Lower bounds from spin-reflection positivity for a six-site cluster with seven bonds in the Hubbard model

The six sites have one orbital each, and the seven bonds are 1–2–3–4–5, 2–5, 2–6 and 4–6. The Hamiltonian is H = −t Σ hᵢⱼ + U Σ nᵢ↑nᵢ↓, where hᵢⱼ = Σσ (c†ᵢσ cⱼσ + h.c.) hops along a bond. Here t = 1 and U = 4, so energies are in units of t.

E(M) is the lowest energy of this finite lattice model with six electrons and Sᶻ = M, that is, with total spin at least M. We certify these energies and the spin gap.

Bounds are rounded outwards (lower ones down, upper ones up), unless marked ≈. Differences and percentages come from the printed numbers, and errors marked < are rounded up.

Sites 1, 3, 5 and 6 form one sublattice, against two in the other, and we start from half the difference, M = 1. Exchange particles and holes for the down spins, with a sign on one sublattice. A state becomes a 15×15 matrix W, indexed by the occupations a of four up electrons and b of four down holes. H acts as L(W) = TW + WT + D∘W, where T is the spinless hopping, ∘ multiplies entries, and D(a, b) = 16 − 4a·b. The cross term is minus a Gram matrix.

Replacing a Hermitian W by |W| can't raise that term and changes no other, so some lowest state has W₀ ⪰ 0 (Lieb). If W ≻ 0 and L(W) ⪰ eW, then E(1) tr(W₀W) = tr(W₀L(W)) ≥ e tr(W₀W). This matrix form of Barta's bound needs only 15×15 factorizations for 225 amplitudes. The one-electron levels are ±2.558, ±0.677 and 0 (twice). W = 1 has L(W) = 2T, so the lowest four give e ≈ 2×(−3.235) = −6.470. The best determinant found gives −2.89872 and a converged Lanczos vector −3.24382. Errors below are measured from the latter, as shares of the correlation energy between the two, 0.34510.

The matrix exp(−βT) is a projected spin-density-wave state, and multiplying its entries by exp(−gD), a Gutzwiller factor, keeps it positive. With tr W² = 1 and δ = 10⁻⁷ added to the diagonal, the largest e and the Rayleigh quotient bracket E(1) (a dash is below −100):

β | g = 0 | g = 0.05 | g = 0.1 | g = 0.2 | g = 0.3
0.3 | [−4.05, −2.69] | [−4.3, −2.47] | [−4.6, −2.2] | [−5.1, −1.6] | [−5.5, −1.1]
0.5 | [−12.6, −2.93] | [−4.22, −2.94] | [−3.91, −2.81] | [−4.5, −2.30] | [−5.1, −1.7]
0.7 | [−41, −2.79] | [−8.7, −3.00] | [−3.67, −3.02] | [−4.14, −2.66] | [−4.8, −2.0]
1.5 | [–, −2.1] | [−21, −2.70] | [−7.8, −3.00] | [−4.24, −3.04] | [−4.5, −2.57]
3 | [–, −1.8] | [−28, −2.45] | [−12.0, −2.85] | [−5.8, −3.06] | [−5.0, −2.70]
10 | [–, −1.8] | [−36, −2.37] | [−17, −2.76] | [−17, −3.02] | [−20, −2.71]

The best lower bound here, at β = 0.7 and g = 0.1, errs by 123%, and the best upper bound, at β = 3 and g = 0.2, by 53%. Lanczos vectors grown from W = 1 needn't be positive, so δ is tuned for their lower bounds.

steps | least eigenvalue of W | δ | E(1) ≥ | error | E(1) ≤ | error
4 | 0.03 | 0.03 | −3.65 | 118% | −3.026 | 63%
8 | 0.03 | 0.03 | −3.51 | 77% | −3.233 | 3.1%
12 | 0.03 | 0.003 | −3.280 | 10% | −3.24375 | 0.020%
16 | 0.02 | 3×10⁻⁴ | −3.2482 | 1.3% | −3.24382 | <0.003%

After 31 Lanczos steps, W's eigenvalues begin 0.884, 0.317, 0.175, 0.175 and 0.146. With δ = 10⁻⁷ it proves −3.24383 ≤ E(1) ≤ −3.24382, in <0.01 s. Other sectors go the same way.

M | size of W | free electrons | E(M) ≥ | E(M) ≤ | E(M) − E(M − 1)
0 | 20 | −6.470 | −3.2439 | −3.2438 | –
1 | 15 | −6.470 | −3.2439 | −3.2438 | [−0.0001, 0.0001]
2 | 6 | −5.116 | −2.5491 | −2.5490 | [0.6947, 0.6949]
3 | 1 | 0.000 | 0.0000 | 0.0000 | [2.5490, 2.5491]

So E(1) belongs to a triplet, no state lies more than 0.0001 below it, and the lowest state of higher spin is 0.6947 to 0.6949 above it, against 1.354 for free electrons.